Quantum bond vibrations in the dianion of fluoranthene, C₁₆H₁₀²⁻

In a Su–Schrieffer–Heeger model without Coulomb terms, 18 π electrons in all, each of spin ½, move on 16 carbon atoms, bonded along 1–2–3–4–5–6–1, 4–15–16–7–8–9–10–11–12–13–14–15, 5–7, 11–16. The one-electron matrix h has −t on each of the 19 bonds, and each t is the coordinate of its own untruncated oscillator, with the potential (t − 1)²/κ and the quantum ω. In units of an unstrained bond's hopping, κ = 0.4 and ω = 0.2. Enclose the ground energy E, counted from the free oscillators' zero-point energy.

Bounds are rounded outwards (lower ones down, upper ones up), and both terms of a bond's energy are rounded so as to lower it. The tables' gaps come from the printed numbers.

At t = 1, det(x + h) = (x − 1)(x + 1)(x − 2)(x² + x − 1)(x⁵ + x⁴ − 5x³ − 3x² + 5x + 2)(x⁶ − 9x⁴ − x³ + 19x² + 2x − 9). The occupied Hückel levels are −2.569, −2.000, −1.714, −1.465, −1.141, −1.000, −0.744, −0.618, 0.371, which before rounding give −21.758. A Lewis structure that doubles 1–6, 2–3, 4–5, 7–16, 8–9, 10–11, 12–13, at t = 1.4, gives E ≤ −7·2.4 = −16.8.

At any geometry the electrons' energy is at least −tr|X| + 2μ, with X = h − μ, and tr|X| ≤ tr(A + XA⁻¹X)/2 for every matrix A > 0. That is quadratic in the t's, so H lies above a set of softened harmonic oscillators. For μ = 0 and a diagonal A, each atom adds −A/2. A bond gains −ct², with c the mean of 1/A on its two atoms, and its ground energy is −c/(1 − κc) + (ω/2)(√(1 − κc) − 1).
A = 2, as in McClelland's bound, gives E ≥ −16·1 − 19(0.625 + 0.0106) = −28.0764. Better, take A = 1.8 on the ten atoms with two bonds and 2.2 on the six atoms with three bonds:
seven bonds of type 2–2: c = 5/9, 1 − κc = 7/9, energy −0.7143 − 0.0119
six bonds of type 2–3: c = 50/99, 1 − κc = 79/99, energy −0.633 − 0.0107
six bonds of type 3–3: c = 5/11, 1 − κc = 9/11, energy −0.5556 − 0.0096
So E ≥ −(10·1.8 + 6·2.2)/2 − 7·0.7262 − 6·0.6437 − 6·0.5652 = −27.9368.

From above, relaxing the bonds to t = 1 + κp, with p the bond order, moves the levels to −3.12, −2.47, −2.12, −1.81, −1.44, −1.27, −0.87, −0.75, 0.41, at an elastic cost of 2.561. From the unrounded levels, that determinant gives E ≤ −24.314, and mixing in states with one phonon and one electron–hole pair gives E ≤ −24.399 (40 ms). The unrounded levels' HOMO–LUMO gap goes from 0.534 to 0.737. The tables give upper minus lower bound relative to the upper bound's gain over Hückel, here 2.641. The choice A = |X|, with μ at the Fermi level, makes the inequality exact at one geometry. At the relaxed one its diagonal is 1.70, 1.70, 1.65, 1.97, 1.97, 1.65, 1.97, 1.63, 1.71, 1.62, 1.99, 1.62, 1.71, 1.63, 1.97, 1.95. The first two rows are worked above, and each later bound is a separate certificate with a full matrix A.
A | E ≥ | gap
a number | −28.0764 | 139%
by number of bonds | −27.9368 | 134%
|X| with every t ≈ 1.23 | −24.774 | 14%
|X| at the relaxed geometry | −24.709 | 12%
optimized (30 ms) | −24.685 | 11%

At the relaxed geometry the comparison potential touches the true one and is convex, so for classical nuclei that geometry is the global minimum (to 10⁻⁶ in energy). The optimized A leaves frequencies of 0.73 to 0.89 times ω. Against the determinant it loses 0.371, 4.3% of that in the potential's minimum and 95.7% in zero-point energy, while the phonon admixture gains 0.085. Uncertified:
bonds | Hückel p | relaxed t | mean t in the lower bound
1–2 | 0.57 | 1.22 | 1.22
1–6, 2–3 | 0.72 | 1.30 | 1.28
3–4, 5–6 | 0.56 | 1.22 | 1.22
4–5 | 0.44 | 1.18 | 1.18
4–15, 5–7 | 0.53 | 1.22 | 1.21
7–8, 14–15 | 0.46 | 1.18 | 1.19
7–16, 15–16 | 0.52 | 1.21 | 1.21
8–9, 13–14 | 0.73 | 1.30 | 1.28
9–10, 12–13 | 0.59 | 1.23 | 1.24
10–11, 11–12 | 0.55 | 1.22 | 1.22
11–16 | 0.53 | 1.21 | 1.20

one change | range of relaxed t | E ≥, relaxed A | E ≥, optimized A | E ≤ | gap
ω = 0.03 | as above | −24.374 | −24.373 | −24.328 | 1.8%
ω = 0.3 | as above | −24.906 | −24.859 | −24.435 | 16%
ω = 0.5 | as above | −25.300 | −25.190 | −24.497 | 25%
ω = 1 | as above | −26.285 | −25.950 | −24.618 | 47%
κ = 0.1 | 1.04 to 1.07 | −22.506 | −22.503 | −22.421 | 12%
κ = 0.2 | 1.09 to 1.15 | −23.246 | −23.237 | −23.082 | 12%
κ = 0.3 | 1.13 to 1.22 | −23.980 | −23.964 | −23.741 | 11%
κ = 1.2 | 1.49 to 1.94 | unstable | −30.340 | −29.639 | 8.9%
κ = 1.5 | 1.59 to 2.20 | unstable | −32.440 | −31.602 | 8.5%